When do the charges 2 and −5 bind the state (2,1,0)?

An electron in ℝ³ has H = −½Δ − 2/r_A + 5/r_B in atomic units, with A and B fixed R apart. In ξ = (r_A+r_B)/R and η = (r_B−r_A)/R, that state has axial angular momentum m = 0, 2 nodes in ξ and one node in η. We enclose the critical distance R* beyond which its energy E is negative.

Bounds are rounded outwards (lower ones down, upper ones up). Gaps and percentages come from the printed bounds, and the last table's shares are rounded down.

Far apart it is A's n = 4 parabolic state with n₁ = 2 and n₂ = 1, and E ≈ −1/8 + 5/R − 15/R², whose first two terms cancel at R = 40. By scaling, a level once bound stays so as R grows. At zero energy, 2r_Ar_B·H splits into X = −∂(ξ²−1)∂ + 3Rξ and Y = −∂(1−η²)∂ − 7Rη. The state is bound exactly when X's third eigenvalue α and Y's second β have α + β < 0.
Put κ² = 6R and x = κ(ξ−1). Expand in Laguerre functions, f = e^(−x/2) Σ cₖLₖ(x). X is the diagonal κ(2k+1) + κ²/2 + ¼, plus D†D with D = x d/dx + ½. D†D is a sum of squares, Σ ¼[k·cₖ₋₁ − (k+1)cₖ₊₁]². On series Σ (2l+1)uₗPₗ(η) of Legendre polynomials, Y has the form Σ [(2l+1)(l²+l−7R)uₗ² + 7R(l+1)(uₗ−uₗ₊₁)²]. Dropping squares lowers every eigenvalue, setting coefficients to zero raises it, and the negative pivots of Gaussian elimination count a form's negative eigenvalues. Forms are shown rounded, but their pivots come from the exact ones.

Take κ = 14.5, so R = 841/24, and drop the squares that reach k ≥ 6 or l ≥ 12. X − 180.8 leaves a tail ≥ 113 and
−60.93c₀² − 31.93c₁² − 2.925c₂² + 26.08c₃² + 55.08c₄² + 84.08c₅² + 0.25c₁² + 0.25(c₀ − 2c₂)² + 0.25(2c₁ − 3c₃)² + 0.25(3c₂ − 4c₄)² + 0.25(4c₃ − 5c₅)²,
with the pivots −60.7 (c₀), −30.7 (c₁), 0.329 (c₂), 32.4 (c₃), 31.7 (c₄), 89.6 (c₅), so α ≥ 180.8. Y + 180.8 leaves a tail ≥ 91.5 and this matrix:
l | diagonal | to l+1 | pivot
0 | 180.8 | −245.3 | 181
1 | 548.4 | −490.6 | 216
2 | 934 | −735.9 | −182
3 | 1350 | −981.2 | 4321
4 | 1807 | −1226 | 1584
5 | 2319 | −1472 | 1369
6 | 2896 | −1717 | 1315
7 | 3552 | −1962 | 1309
8 | 4298 | −2208 | 1357
9 | 5145 | −2453 | 1553
10 | 6107 | −2698 | 2234
11 | 4251 | – | 991
With one negative pivot, β ≥ −180.8, so R* ≥ 841/24.

Take κ = 15, so R = 37.5, and zero the coefficients with k ≥ 6 or l ≥ 12. X − 193 leaves the form
−65.25c₀² − 35.25c₁² − 5.25c₂² + 24.75c₃² + 54.75c₄² + 84.75c₅² + 0.25c₁² + 0.25(c₀ − 2c₂)² + 0.25(2c₁ − 3c₃)² + 0.25(3c₂ − 4c₄)² + 0.25(4c₃ − 5c₅)² + 0.25(5c₄)² + 0.25(6c₅)²,
with the pivots −65.0 (c₀), −34.0 (c₁), −2.00 (c₂), 31.1 (c₃), 69.5 (c₄), 99.2 (c₅), so α < 193. Y + 193 leaves this matrix:
l | diagonal | to l+1 | pivot
0 | 193 | −262.5 | 193
1 | 585 | −525 | 228
2 | 995 | −787.5 | −214
3 | 1435 | −1050 | 4333
4 | 1917 | −1313 | 1663
5 | 2453 | −1575 | 1417
6 | 3055 | −1838 | 1304
7 | 3735 | −2100 | 1146
8 | 4505 | −2363 | 657
9 | 5377 | −2625 | −3117
10 | 6363 | −2888 | 8574
11 | 7475 | – | 6503
With 2 negative pivots, β < −193, so R* < 37.5.

With R tuned, longer cuts close in on R*:
Laguerre terms | Legendre terms | R* ≥ | R* < | gap/R* | time
4 | 3 | 15.2 | none | – | 9 ms
4 | 6 | 26.6 | 75.4 | 138% | 10 ms
4 | 9 | 31.7 | 37.1 | 15% | 10 ms
6 | 12 | 35.25 | 35.38 | 0.37% | 20 ms
6 | 15 | 35.3410 | 35.3486 | 0.022% | 20 ms
9 | 15 | 35.34775 | 35.34813 | 0.0011% | 20 ms
9 | 18 | 35.3480436 | 35.3480443 | 2.0×10⁻⁶% | 20 ms
The estimate 40 was 13% too large.

Past 35.3, separation at E < 0 encloses the energy:
R | E | share of −1/8, at least | large-R series
39 | [−0.0131, −0.00986] | 7.8% | −0.00666
46 | [−0.0253, −0.0252] | 20% | −0.0234
57 | [−0.0429, −0.0428] | 34% | −0.0419
71 | [−0.0580, −0.0579] | 46% | −0.0576
110 | [−0.0809, −0.0808] | 64% | −0.0808
180 | [−0.0978, −0.0977] | 78% | −0.0977